He⁺ in an anisotropic trap, m = 1: finding a lower bound with a short, complete proof

An electron moves at distance r from a charge 2 fixed at the origin, and at distance ρ from the z axis. A harmonic trap centred on the origin has frequency 0.6 along z and 2 across. E is the lowest level with angular momentum 1 about the z axis. In atomic units
  H = −∇²/2 + V, with V = −2/r + 2ρ² + 9z²/50.
A large variational calculation gives a computed E, which guides the searches but is not used in the proofs. The task is to prove a lower bound without a basis set, and to find an upper bound.

The configurations are 0 ≤ ρ ≤ r, and V = −2/r + 9r²/50 + 91ρ²/50. The lowest state is unique and has no nodes beyond those that its symmetry forces, so it is χ times a function of r and ρ, where χ = x + iy. As ∇²χ = 0, ∇²(χf) = χΔf, where Δf = ∇²f + 2∇χ·∇f/χ. Then
  |∇r|² = 1, |∇ρ|² = 1, ∇r·∇ρ = ρ/r, Δr = 4/r, Δρ = 3/ρ.

The local energy of φ = χ exp(−S) is
  W = Hφ/φ = V + ΔS/2 − |∇S|²/2.
For any state ψ of this form, integration by parts gives ⟨ψ|H − W|ψ⟩ = ∫|∇ψ − ψ∇φ/φ|²/2 ≥ 0, so E ≥ inf W (Barta's inequality). Here S must be finite inside the region. It may have cusps, but no kink across a surface, which would add a delta function to W. To be checked by hand, the proof must be short, so allow at most 15 terms in the numerator of W minus a constant, as one fraction in r and ρ. Limits are for ε → 0⁺. Proved bounds are rounded outwards.

A beam search adds simple terms to S one at a time, within that limit, with constants sized from the variational calculation. At each step it keeps up to three forms of S, judged by their gap to the computed E and the length of the numerator, and in all it tries about 100. The steps below retrace the start of the winning form, and show in hindsight that all but the last fall short of the final bound. Each new term is compared with others that are picked afterwards, from those that do clearly worse, or from the best few of those that are too long for the search.

Start with S = αr, for which
  W = 2(α − 1)/r − α²/2 + 9r²/50 + 91ρ²/50.
A search over simple configurations finds one that bounds inf W from above.
  At r = 1, ρ = 0 (along the axis), W is W₁ = −α²/2 + 2α − 91/50.
So inf W ≤ W₁ = 9/50 − (α − 2)²/2. Whatever the coefficients, that is at most 0.2.

Some candidates for a term βf, with all the coefficients optimized (computed):
  f | terms in the numerator | best β | inf W
  ln(2 + r) | 9 | −2.4 | 0.04
  ρ⁴/r³ | 9 | no gain (meaning under about 1% of what is left to gain)
  ρ²/(2 + ρ²) | 16 | 1.3 | 1.46
  ρ² | 5 | 0.48 | 1.86
The winning form has f = ρ², for which Δf = 8, so that S = αr + βρ² and
  W = 2(α − 1)/r + 4β − α²/2 − 2αβρ²/r + 9r²/50 + (91 − 100β²)ρ²/50.
A search over simple configurations finds a few that bound inf W from above.
  At r = 0.5, ρ = 0.5 (perpendicular to the axis), W is W₁ = −α²/2 − αβ − β²/2 + 4α + 4β − 7/2.
  At r = 1, ρ = 0 (along the axis), W is W₂ = −α²/2 + 2α + 4β − 91/50.
  At r = 1, ρ = 1 (perpendicular to the axis), W is W₃ = −α²/2 − 2αβ − 2β² + 2α + 4β.
So inf W ≤ W₁/10 + W₂/10 + 4W₃/5 = −α²/2 − 17αβ/10 − 33β²/20 + 11α/5 + 4β − 133/250 = 20197/10250 − (10α + 17β − 22)²/200 − (41β − 26)²/8200. Whatever the coefficients, that is at most 1.98.

Some candidates for a term γf, with all the coefficients optimized (computed):
  f | terms in the numerator | best γ | inf W
  ρ⁴/r³ | 12 | −0.098 | 2.02
  ρ²/r | 9 | −0.14 | 2.00
  (r² − ρ²)/(2 + r) | 17 | 0.82 | 2.13
  r² | 6 | 0.23 | 2.08
  ρ³/(0.5 + r)² | 38 | −0.54 | 2.09
The winning form has f = r², for which Δf = 10, so that S = αr + βρ² + γr².
The winning form has one more term, ρ³/r, which raises inf W to about 2.15 (computed). But no short proof is found beyond this step, so stop here.
This step's optimum has α ≈ 1.00, β ≈ 0.533 and γ ≈ 0.228. To leave room to round the coefficients, aim for E ≥ 2.07. The best bound proved along the way is E ≥ 2.13, with S = r + 31ρ²/50 + 6r²/25 − ρ³/(10r), but its proof is not short enough to check by hand.

Round the coefficients to fractions one at a time, optimizing the rest again. Repeat with larger denominators, and keep the shortest proof found. With S = r + 21ρ²/40 + 9r²/40,
  ∂S/∂r = 1 + 9r/20
  ∂S/∂ρ = 21ρ/20
  ΔS = 4/r + 129/20
Multiply W − 2.07 by D = 800r, which is positive, one part at a time:
  D(V − 2.07) = −1600 − 1656r + 144r³ + 1456rρ²
  DΔS/2 = 1600 + 2580r
  D|∇S|²/2 = r(20 + 9r)² + 42ρ²(20 + 9r) + 441rρ²
    = 400r + 360r² + 840ρ² + 81r³ + 819rρ²
  N = D(W − 2.07) = 524r − 360r² − 840ρ² + 63r³ + 637rρ²
Put ρ = rv, with r ≥ 0 and 0 ≤ v ≤ 1. Then
  N = rN₁
  N₁ = 524 − 360r + 63r² − 840rv² + 637r²v² = (1 − v²)N₂ + 4v²N₃
  N₂ = 524 − 360r + 63r²
    Its terms come closest to cancelling near r = 2.9, so try simple squares, including some that are small there, and choose among them by linear programming:
    = (17 − 6r)² + 26(3 − r)² + 1 + r²
  N₃ = 131 − 300r + 175r²
    Its terms come closest to cancelling near r = 0.87, so try simple squares, including some that are small there, and choose among them by linear programming:
    = 5(4 − 5r)² + 50(1 − r)² + 1
In the final forms, every term is a product of squares and of factors that are nonnegative in the allowed ranges, so W ≥ 2.07 everywhere, and E ≥ 2.07.

For an upper bound, try ψ = χP exp(−S), with S = αr and P a polynomial. With the parameters optimized (computed), a constant polynomial gives 2.587.
For one more term in it, eight candidates are tried. The best, and a few of those that do clearly worse, would give:
  r⁴: 2.500
  ρ²: 2.416
  r²: 2.350
  rρ²: 2.458
  r² − ρ²: 2.534
Keep r².
The other seven are tried for the next term, and are listed in the same way:
  r² − ρ²: 2.317
  ρ²: 2.317
  rρ²: 2.262
Keep rρ².

Take S = 7r/2 and P = 2 + 12r² − 5rρ². By the variational principle E ≤ ⟨WP² + |∇P|²/2⟩/⟨P²⟩, where ⟨X⟩ is the mean of X with weight |χ|² exp(−2S). Here
  W = V + ΔS/2 − |∇S|²/2 = 5/r − 49/8 + 9r²/50 + 91ρ²/50
  P² = 4 + 48r² − 20rρ² + 144r⁴ − 120r³ρ² + 25r²ρ⁴
  |∇P|²/2 = 288r² − 360rρ² + 50r²ρ² + 125ρ⁴/2
Averaged over directions with weight |χ|², ρ² → 4r²/5, ρ⁴ → 24r⁴/35 and ρ⁶ → 64r⁶/105. The radial integral has the weight r⁴, with r from 0 to ∞. Every integrand is then a polynomial times an exponential, and ∫rⁿ exp(−kr) = n!/kⁿ⁺¹.
With the exact means, ⟨P²⟩ ≈ 60.017 and ⟨WP² + |∇P|²/2⟩ ≈ 135.91, which proves E ≤ 2.265.

Together, 2.07 ≤ E ≤ 2.265, a window of 0.195.